He⁺ in a spherical cavity with a screening cloud: local-energy bounds

In atomic units, H = −½∇² − 2/r + 12 − 64r² acts in the 3D continuum region r < 0.25, with ψ = 0 at r = 0.25. The terms after the first two are the potential of a uniform cloud of charge −2 that fills the ball. Bound E, the lowest level with ℓ = 0, from both sides. Levels are counted within that sector.

Bounds, including intermediate ones, are rounded outwards (lower ones down, upper ones up). Gaps and shortfalls come from the printed numbers.

The terms 12 − 64r² are at least 8. Removing the wall at r = 0.25 lowers every level, to the Coulomb level n = 1, so E ≥ −2²/(2·1²) + 8 = 6.000. A share 0.16 of the kinetic energy holds −2/r above its level n = 1, −2/0.16. The other 0.84 sees the empty cavity, whose lowest level exceeds 78.95, so E ≥ 0.84·78.95 − 2/0.16 + 8 ≥ 61.81. The tangent 2/r ≤ (3/32)/r² + 32/3 turns the empty cavity's Bessel order 1/2 into 1/4. That function's first positive zero exceeds 2.78, so E ≥ 2.78²/0.125 − 32/3 + 8 ≥ 59.16.

Put r = 0.25x and write the radial function as f(x). On 0 < x < 1,
  Hf = [−8x f″ − 16f′ − (8 − 12x + 4x³)f]/x.
The boundary condition is f(1) = 0. If f > 0 inside, E lies between the extremes of the local energy e = Hf/f (Barta). For e to stay finite, f needs f′(0) = −½f(0) (the cusp) and f″(1) = −2f′(1).

Degree 3 allows:
  f = (1 − x)(6 + 3x − 4x²) = 6 − 3x − 7x² + 4x³,
  f′ = −3 − 14x + 12x²,
  f″ = −14 + 24x,
  x·Hf = 432x − 364x² − 140x³ + 60x⁴ + 28x⁵ − 16x⁶,
  e = (432 + 68x − 72x² − 12x³ + 16x⁴)/(6 + 3x − 4x²).
Expand both polynomials in x^j(1 − x)^(4 − j):
j | numerator | denominator | ratio
0 | 432 | 6 | 72.0
1 | 1796 | 27 | 66.5
2 | 2724 | 41 | 66.4
3 | 1776 | 25 | 71.0
4 | 432 | 5 | 86.4
The denominators are positive, so f has no other zero and e is a weighted mean of the ratios. Rows 2 and 4 prove 66.4 ≤ E ≤ 86.4.

Degree 7 does better:
  f = (1 − x)(316 + 158x − 197x² − 72x³ + 42x⁴ + 12x⁵ − 5x⁶) = 316 − 158x − 355x² + 125x³ + 114x⁴ − 30x⁵ − 17x⁶ + 5x⁷,
  f′ = −158 − 710x + 375x² + 456x³ − 150x⁴ − 102x⁵ + 35x⁶,
  f″ = −710 + 750x + 1368x² − 600x³ − 510x⁴ + 210x⁵,
  x·Hf = 22096x − 11056x² − 24764x³ + 8420x⁴ + 8740x⁵ − 2964x⁶ − 700x⁷ + 180x⁸ + 68x⁹ − 20x¹⁰,
  e = (22096 + 11040x − 13724x² − 5304x³ + 3436x⁴ + 472x⁵ − 228x⁶ − 48x⁷ + 20x⁸)/(316 + 158x − 197x² − 72x³ + 42x⁴ + 12x⁵ − 5x⁶).
Expand both polynomials in x^j(1 − x)^(8 − j):
j | numerator | denominator | ratio
0 | 22096 | 316 | 69.9241
1 | 187808 | 2686 | 69.9211
2 | 682244 | 9757 | 69.9235
3 | 1381568 | 19760 | 69.9174
4 | 1704176 | 24377 | 69.9092
5 | 1310472 | 18746 | 69.9068
6 | 613432 | 8774 | 69.9147
7 | 159840 | 2286 | 69.9213
8 | 17760 | 254 | 69.9213
Rows 5 and 0, rounded outwards, prove 69.9067 ≤ E ≤ 69.9241. Subdivision sharpens that to 69.9125 ≤ E ≤ 69.9241, with e least near x = 0.60.

The next level in the sector is Δ ≈ 231 higher. Polynomials fitted to flatten e about a numerical solution's energy, checked exactly, give:
degree | lower | upper | gap/Δ | seconds
5 | 69.75 | 70.08 | 0.0014 | 0.009
7 | 69.9148 | 69.9164 | 6.9e-6 | 0.01
9 | 69.915564 | 69.915600 | 1.6e-7 | 0.02

At E ≈ 69.92 the eigenfunction's series begins 1 − 0.5x − 1.12x² + 0.395x³ + 0.362x⁴ − 0.0991x⁵, and f/316 begins 1 − 0.5x − 1.12x² + 0.396x³ + 0.361x⁴ − 0.0949x⁵. The printed f of degree 7 has ⟨r⟩ ≈ 0.1215, against 0.1215 for the eigenfunction (both uncertified). Its bounds are 5.0e-5 Δ apart, while its mean energy agrees with E to 1e-8 Δ. The comparison bounds fall short of the best upper bound by 0.28 Δ (free atom), 0.035 Δ (shared kinetic energy) and 0.047 Δ (inverse-square tangent).

Local-energy bounds on the lowest level at four values of ℓ:
ℓ | lower | upper
0 | 69.91 | 69.92
1 | 157.15 | 157.16
2 | 262.89 | 262.90
3 | 388.56 | 388.57
So E lies below every level of ℓ = 1, 2 and 3.